Exactly solvable pieces for the spin-1 Heisenberg model on the J₁–J₂ triangular lattice, J = (1, −1/2)

Spins 1 sit on the infinite J₁–J₂ triangular lattice. Its 2D cell has one site (A), and A(1,0) is A shifted by (1,0) cells. Each cell's six bonds form two symmetry classes:
class 1, J₁ = 1: A–A(1,0), A–A(0,1), A–A(1,−1) (first neighbours, making a connected net)
class 2, J₂ = −1/2: A–A(1,1), A–A(2,−1), A–A(1,−2) (second neighbours, making separate nets)
H = Σ J Sᵢ·Sⱼ counts each bond once, with ħ = 1. Bound the ground-state energy per site, e.

Decimal bounds are rounded outwards (lower ones down, upper ones up). Gaps and percentages come from the printed numbers.

Let cₖ be the mean of ⟨S·S⟩ over class k. The classes have 3 and 3 bonds per site, so e = 3c₁ − (3/2)c₂. An operator inequality on a small piece, averaged over its symmetry copies, constrains c₁ and c₂ in any state. Minimizing e under such constraints gives a lower bound. A piece's sites are numbered as listed, and a sum of spins shares its letter with its quantum number.

Single bonds allow −2 ≤ c₁, c₂ ≤ 1, so e ≥ −15/2, with the optimum c = (−2, 1).

Stars.
(a) On the six-arm star {A, A(1,0), A(−1,0), A(0,1), A(0,−1), A(1,−1), A(−1,1)}, K = S₂+…+S₇ and T = S₁+K give S₁·K = (1/2)T(T+1) − (1/2)K(K+1) − 1, with minimum −7 at (K, T) = (6, 5) (next −6 at (5, 4), then −5 at (4, 3)). Its six bonds of class 1 give 6c₁ ≥ −7, which the last optimum's −12 violates.
By c₂ ≤ 1 and (a), e = (3/2)(−c₂) + (1/2)(6c₁) ≥ −3/2 − 7/2 = −5, now at c = (−7/6, 1).

Simplices.
(b) On the triangle {A, A(1,0), A(0,1)}, T = S₁+S₂+S₃ gives S₁·S₂ + S₁·S₃ + S₂·S₃ = (1/2)T(T+1) − 3, with minimum −3 at T = 0 (next −2 at 1, then 0 at 2). Its three bonds of class 1 give 3c₁ ≥ −3, which the last optimum's −7/2 violates.
By c₂ ≤ 1 and (b), e = (3/2)(−c₂) + (3c₁) ≥ −3/2 − 3 = −9/2, now at c = (−1, 1).

Complete multipartite pieces.
(c) On the square {A, A(1,0), A(0,1), A(1,−1)} (opposite corners first), K = S₁+S₂, L = S₃+S₄ and T = K+L give K·L = (1/2)T(T+1) − (1/2)L(L+1) − (1/2)K(K+1), with minimum −6 at (K, L, T) = (2, 2, 0) (next −5 at (2, 2, 1)). Its four bonds of class 1 give 4c₁ ≥ −6, which the last optimum's −4 satisfies.
They gain nothing, as c = (−1, 1) still satisfies all 9 inequalities kept for these pieces. The others aren't listed here.

Pieces with weighted inner bonds.
(d) On the three-triangle windmill {A, A(1,0), A(0,1), A(−1,0), A(−1,1), A(0,−1), A(1,−1)}, K = S₂+S₃, L = S₄+S₅, M = S₆+S₇, N = K+L+M and T = S₁+N give 2S₁·N + S₆·S₇ + S₄·S₅ + S₂·S₃ = T(T+1) − N(N+1) + (1/2)M(M+1) + (1/2)L(L+1) + (1/2)K(K+1) − 8, with minimum −11 at (K, L, M, N, T) = (1, 1, 1, 3, 2), (1, 1, 2, 4, 3), (1, 2, 2, 5, 4) and (2, 2, 2, 6, 5) (next −10), up to swapping like groups of sites. Its nine bonds of class 1, counted with their weights, give 15c₁ ≥ −11, which the last optimum's −15 violates.
By c₂ ≤ 1 and (d), e = (3/2)(−c₂) + (1/5)(15c₁) ≥ −3/2 − 11/5 = −37/10, now at c = (−11/15, 1).

Trial states give upper bounds.
Point the spins in a plane, and turn them by 120° and 240° per cell along the two axes. Then c₁ = cos 120° and c₂ = cos 0°, so e ≤ −3.

Each row keeps the pieces above it, except in the last column. Gaps run from the exact fractions above to the −3 of the coplanar state, relative to its magnitude.
pieces added | inequalities kept for these pieces (the strongest for each left side) | e ≥ | gap | e ≥ from these and single bonds
single bonds | 4 | −7.5000 | 150% | −7.5000
stars | 7 | −5.0000 | 67% | −5.0000
simplices | 5 | −4.5000 | 50% | −4.5000
complete multipartite pieces | 9 | −4.5000 | 50% | −6.0000
pieces with weighted inner bonds | 263 | −3.7000 | 23% | −3.7000
The last column also rests on:
  for complete multipartite pieces, e = (3/2)(−c₂) + (3/4)(4c₁) ≥ −3/2 − 9/2 = −6
Of the inequalities kept in all rows together, 280 aren't printed above, as no bound in the table needs them.

So −3.7000 ≤ e ≤ −3.0000. The coplanar state, with c = (−1/2, 1), leaves slack 0 in c₂ ≤ 1 and 7/2 in (d). Multiplied by 3/2 and 1/5, that is 0% and 100% of the gap of 7/10. With e ≤ −3, the inequalities above force −0.734 ≤ c₁ ≤ −0.500; c₂ ≥ 0.533.